Free energy of the three-species Widom–Rowlinson gas on the checkerboard lattice

The infinite checkerboard lattice has sites A and B in each cell (x,y). The bonds are A–A(1,0), A–B, A–B(1,0), A–B(0,−1), A–B(1,−1), B–B(0,1) and their translates, where a bare letter means cell 0. Each site is empty (0, with n = 0) or holds a particle a, b or c (n = 1). cᵢⱼ is 1 for two particles of different species and otherwise 0. The Boltzmann weight has a factor (1 − cᵢⱼ) for each bond and (1/3)^nᵢ for each site. Z sums these weights on a box of N sites with free boundaries. Bound p = lim (ln Z)/N, which is −βf per site.

Bounds are rounded outwards (lower ones down, upper ones up), and the gaps between them come from the printed numbers.

Give the states 0, a, b, c independent probabilities (3/4, 1/4, 0, 0) on every site, which breaks no exclusion. By Gibbs–Bogoliubov, p is at least any state's entropy plus its mean log weight, here 0.5623 + (1/4) ln(1/3), so p ≥ 0.2876.

Order the sites by y, then x, then letter, and write the weight as a product of one factor W per site, which depends on that site and on a few earlier ones, its shield. Summing over the last site turns its W into a number R(shield), and so on backwards, so each site multiplies Z by between min R and max R. Moving a positive factor from some sites in one W to their translates in another leaves p unchanged, and can make R more even. Each site is numbered 0, and its shield 1, 2, … is the first k of its list.
A: A(−1,0), B(1,−1), B(0,−1), B(2,−1), B(−1,0), B(3,−1), B(−2,0), B(4,−1)
B: A, A(−1,0), B(0,−1), B(−1,0), B(−2,0), B(1,−1), B(2,−1), B(−3,0)
Shield states are listed up to permuting the species. States that break an exclusion within the shield cannot occur, and are left out.

With nothing moved, only the sites that interact with site 0 matter.
A: With the exclusion already obeyed on 1–3, W = (1 − c₀₁)(1 − c₀₂)(1 − c₀₃) · (1/3)^n₀, so R(000) = 1 + 3×1/3 = 2, R(0ab) = R(ab0) = R(aba) = 1, and otherwise R = 4/3.
B: With the exclusion already obeyed on 1–2, 1–3 and 2–3, W = (1 − c₀₁)(1 − c₀₂)(1 − c₀₃) · (1/3)^n₀, so R(000) = 1 + 3×1/3 = 2, and otherwise R = 4/3.
Hence 1 × 4/3 ≤ e^(2p) ≤ 2 × 2, and 0.143 ≤ p ≤ 0.694.

At k = 3, move factors from 1 of A to 0 of A; 3 of A to 0 of B; 1 of B to 0 of A; 2 of B to 0 of A; 3 of B to 0 of B and 1,3 of A to 0,2 of A.
A: With the exclusion already obeyed on 1–3, W = (1 − c₀₁)(1 − c₀₂)(1 − c₀₃) · (1/3)^n₀ · (7/9)^(n₀ − n₀n₂ − n₁ + n₁n₃ − n₃) · (8/9)^(2n₀), so R(000) = 1 + 3×0.205 = 1.615, R(00a) = R(a00) = R(a0a) = 1.286 + 0.263 = 1.549, R(0a0) = 1 + 0.263 = 1.263, R(0aa) = R(aa0) = R(aaa) = 1.2857 + 0.3386 ≈ 1.624, R(0ab) = R(ab0) = R(aba) = 1.286.
B: With the exclusion already obeyed on 1–2, 1–3 and 2–3, W = (1 − c₀₁)(1 − c₀₂)(1 − c₀₃) · (1/3)^n₀ · (7/9)^n₀ · (9/8)^(−n₀ + n₁ + n₂ + n₃), so R(000) = 1 + 3×56/243 = 137/81, R(00a) = R(0a0) = R(a00) = 9/8 + 7/27 = 299/216, R(0aa) = R(a0a) = R(aa0) = 81/64 + 7/24 = 299/192, R(aaa) = 729/512 + 21/64 = 897/512.
Hence, rounding outwards, 1.263 × 299/216 ≤ e^(2p) ≤ 1.625 × 897/512, and 0.279 ≤ p ≤ 0.524.

Next, arbitrary moved factors are optimized for each side separately, the lower one by a local search. The upper bound is then the Markov entropy decomposition, which replaces the entropy per site by that of a site given its shield. Gaps are relative to Δ ≈ 0.415, the midpoint of the best bounds.
k | shield states | p ≥ | p ≤ | gap/Δ | time
3 | 19 | 0.407 | 0.442 | 8.4% | 0.2 s
4 | 54 | 0.409 | 0.421 | 2.9% | 0.3 s
5 | 150 | 0.4099 | 0.4200 | 2.4% | 0.5 s
6 | 486 | 0.4140 | 0.4164 | 0.58% | 1 s
7 | 1,814 | 0.41438 | 0.41536 | 0.24% | 15 s
8 | 6,998 | 0.41447 | 0.41493 | 0.11% | 15 s

Adding B(3,−1) for A and B(1,−1) for B at k = 6 divides the gap by 4.2. The Bethe approximation, 0.41490, is not excluded by the bounds. At k = 6, the upper bound is 0.694 with nothing moved, 0.5428 with one-site factors, 0.4199 with pairs, 0.4165 with triples and 0.4164 with four-site factors, as with all factors.

The local distribution that attains the k = 8 upper bound has, uncertified, ⟨nᵢ⟩ = 0.239, against 0.250 in the product state. With the weight (1/3)^(nᵢ) changed to w^(nᵢ), w = 20/63 gives p ≤ 0.40340 and w = 7/20 gives p ≤ 0.42669. As p is convex in ln w, with slope ⟨nᵢ⟩, chords to p ≥ 0.41447 prove 0.226 ≤ ⟨nᵢ⟩ ≤ 0.251, averaged over sites. For the entropy s = p − ⟨nᵢ⟩ ln(1/3) that means 0.662 ≤ s ≤ 0.691, out of ln 4 = 1.386.